Local energies for hard-core bosons on a graph of six sites and eight bonds

The bonds ⟨ij⟩ are 1–2, 1–3, 2–4, 3–5, 3–6, 4–5, 4–6, 5–6. N bosons, at most one to a site, have H = Σ [V nᵢnⱼ − t(bᵢ†bⱼ + bⱼ†bᵢ)]. Enclose the lowest eigenvalue E₀ for
  (a) N = 2; t = 2; V = 8 on 5–6, −1 on 1–3, 2–4 and 4 elsewhere
  (b) N = 2; t = 3; V = −2
  (c) N = 2; t = 2; V = 1 on 1–2, 5–6 and 8 elsewhere

Bounds are rounded outwards (lower ones down, upper ones up). Percentages come from the rounded numbers as printed.

(a) No off-diagonal element is positive, so by Perron–Frobenius some ground state is nonnegative and has every symmetry. Up to the site permutations (5 6) and (1 2)(3 4), the amplitudes (with their weights) are ψ₁ on 110000 (1), ψ₂ on 101000 (2), ψ₃ on 100100 (2), ψ₄ on 100010 (4), ψ₅ on 001100 (1), ψ₆ on 001010 (4), ψ₇ on 000011 (1). The weight w counts the configurations that share an amplitude. H is symmetric for the squared norm Σ wψ², and ⟨H⟩ = Σ wψ(Hψ)/Σ wψ². On the amplitudes, H acts as
  (Hψ)₁ = 4ψ₁ − 4ψ₃
  (Hψ)₂ = −ψ₂ − 2ψ₃ − 4ψ₄
  (Hψ)₃ = −2ψ₁ − 2ψ₂ − 4ψ₄ − 2ψ₅
  (Hψ)₄ = −2ψ₂ − 2ψ₃ − 4ψ₄ − 2ψ₆
  (Hψ)₅ = −4ψ₃ − 8ψ₆
  (Hψ)₆ = −2ψ₄ − 2ψ₅ + 2ψ₆ − 2ψ₇
  (Hψ)₇ = −8ψ₆ + 8ψ₇
The row sums are 0, −7, −10, −10, −12, −4, 0, so E₀ ≥ −12 (Gershgorin).

For any positive ψ, the lowest level is a weighted average of the entry-by-entry ratios Hψ/ψ, as the overlap of ψ with that nonnegative ground state shows. So the least ratio is a lower bound (Barta), while ⟨H⟩ is an upper bound. ψ = (2, 5, 6, 6, 6, 3, 2) gives Hψ = (−16, −41, −50, −52, −48, −22, −8), with ratios of about −8, −8.2, −8.33, −8.67, −8, −7.33, −4. The least gives E₀ ≥ −26/3 ≥ −8.6667, and ⟨H⟩ = (−32 − 410 − 600 − 1248 − 288 − 264 − 16)/(4 + 50 + 72 + 144 + 36 + 36 + 4) = −1429/173 ≤ −8.2601.

ψ = (7, 16, 19, 20, 17, 8, 4) gives Hψ = (−48, −134, −160, −166, −140, −66, −32), with ratios of about −6.86, −8.375, −8.42, −8.3, −8.24, −8.25, −8. The least gives E₀ ≥ −160/19 ≥ −8.4211, and ⟨H⟩ = (−336 − 4288 − 6080 − 13280 − 2380 − 2112 − 128)/(49 + 512 + 722 + 1600 + 289 + 256 + 16) = −7151/861 ≤ −8.3054.

ψ = (28, 71, 84, 88, 74, 35, 18) gives Hψ = (−224, −591, −698, −732, −616, −290, −136), with ratios of about −8, −8.32, −8.31, −8.32, −8.32, −8.29, −7.56. The least gives E₀ ≥ −308/37 ≥ −8.3244, and ⟨H⟩ = (−6272 − 83922 − 117264 − 257664 − 45584 − 40600 − 2448)/(784 + 10082 + 14112 + 30976 + 5476 + 4900 + 324) ≤ −8.3078.

Hence −8.3244 ≤ E₀ ≤ −8.3078, a gap of 0.23% of the trial energy's depth below the best unsymmetrized configuration (at −1). Numerically (uncertified) E₀ ≈ −8.3082, so the lower bound has 98% of the slack.

(b) Now
  (Hψ)₁ = −2ψ₁ − 6ψ₃
  (Hψ)₂ = −2ψ₂ − 3ψ₃ − 6ψ₄
  (Hψ)₃ = −3ψ₁ − 3ψ₂ − 6ψ₄ − 3ψ₅
  (Hψ)₄ = −3ψ₂ − 3ψ₃ − 6ψ₄ − 3ψ₆
  (Hψ)₅ = −6ψ₃ − 12ψ₆
  (Hψ)₆ = −3ψ₄ − 3ψ₅ − 5ψ₆ − 3ψ₇
  (Hψ)₇ = −12ψ₆ − 2ψ₇
The row sums are −8, −11, −15, −15, −18, −14, −14, so E₀ ≥ −18.

ψ = (2, 3, 4, 4, 5, 4, 4) gives Hψ = (−28, −42, −54, −57, −72, −59, −56), with ratios −14, −14, −13.5, −14.25, −14.4, −14.75, −14. The least gives E₀ ≥ −59/4 = −14.75, and ⟨H⟩ = (−56 − 252 − 432 − 912 − 360 − 944 − 224)/(4 + 18 + 32 + 64 + 25 + 64 + 16) = −3180/223 ≤ −14.2600.

ψ = (6, 8, 11, 11, 15, 12, 12) gives Hψ = (−78, −115, −153, −159, −210, −174, −168), with ratios of about −13, −14.375, −13.91, −14.45, −14, −14.5, −14. The least gives E₀ ≥ −29/2 = −14.5, and ⟨H⟩ = (−468 − 1840 − 3366 − 6996 − 3150 − 8352 − 2016)/(36 + 128 + 242 + 484 + 225 + 576 + 144) ≤ −14.2713.

ψ = (25, 39, 51, 54, 71, 59, 58) gives Hψ = (−356, −555, −729, −771, −1014, −844, −824), with ratios of about −14.24, −14.23, −14.29, −14.28, −14.28, −14.31, −14.21. The least gives E₀ ≥ −844/59 ≥ −14.3051, and ⟨H⟩ = (−8900 − 43290 − 74358 − 166536 − 71994 − 199184 − 47792)/(625 + 3042 + 5202 + 11664 + 5041 + 13924 + 3364) ≤ −14.2796.

Hence −14.3051 ≤ E₀ ≤ −14.2796, a gap of 0.21% of the trial energy's depth below the best unsymmetrized configuration (at −2). Numerically E₀ ≈ −14.2797, so the lower bound has over 99% of the slack.

(c) Now
  (Hψ)₁ = ψ₁ − 4ψ₃
  (Hψ)₂ = 8ψ₂ − 2ψ₃ − 4ψ₄
  (Hψ)₃ = −2ψ₁ − 2ψ₂ − 4ψ₄ − 2ψ₅
  (Hψ)₄ = −2ψ₂ − 2ψ₃ − 4ψ₄ − 2ψ₆
  (Hψ)₅ = −4ψ₃ − 8ψ₆
  (Hψ)₆ = −2ψ₄ − 2ψ₅ + 6ψ₆ − 2ψ₇
  (Hψ)₇ = −8ψ₆ + ψ₇
The row sums are −3, 2, −10, −10, −12, 0, −7, so E₀ ≥ −12.

ψ = (1, 1, 2, 2, 2, 1, 1) gives Hψ = (−7, −4, −16, −16, −16, −4, −7), with ratios −7, −4, −8, −8, −8, −4, −7. The least gives E₀ ≥ −8, and ⟨H⟩ = (−7 − 8 − 64 − 128 − 32 − 16 − 7)/(1 + 2 + 8 + 16 + 4 + 4 + 1) = −131/18 ≤ −7.2777.

ψ = (9, 7, 18, 18, 16, 6, 6) gives Hψ = (−63, −52, −136, −134, −120, −44, −42), with ratios of about −7, −7.43, −7.56, −7.44, −7.5, −7.33, −7. The least gives E₀ ≥ −68/9 ≥ −7.5556, and ⟨H⟩ = (−567 − 728 − 4896 − 9648 − 1920 − 1056 − 252)/(81 + 98 + 648 + 1296 + 256 + 144 + 36) ≤ −7.4509.

ψ = (38, 31, 80, 79, 71, 26, 25) gives Hψ = (−282, −228, −596, −590, −528, −194, −183), with ratios of about −7.42, −7.35, −7.45, −7.47, −7.44, −7.46, −7.32. The least gives E₀ ≥ −590/79 ≥ −7.4684, and ⟨H⟩ = (−10716 − 14136 − 95360 − 186440 − 37488 − 20176 − 4575)/(1444 + 1922 + 12800 + 24964 + 5041 + 2704 + 625) ≤ −7.4523.

Hence −7.4684 ≤ E₀ ≤ −7.4523, a gap of 0.22% of the trial energy's depth below the best unsymmetrized configuration (at 0). Numerically E₀ ≈ −7.4524, so the lower bound has over 99% of the slack.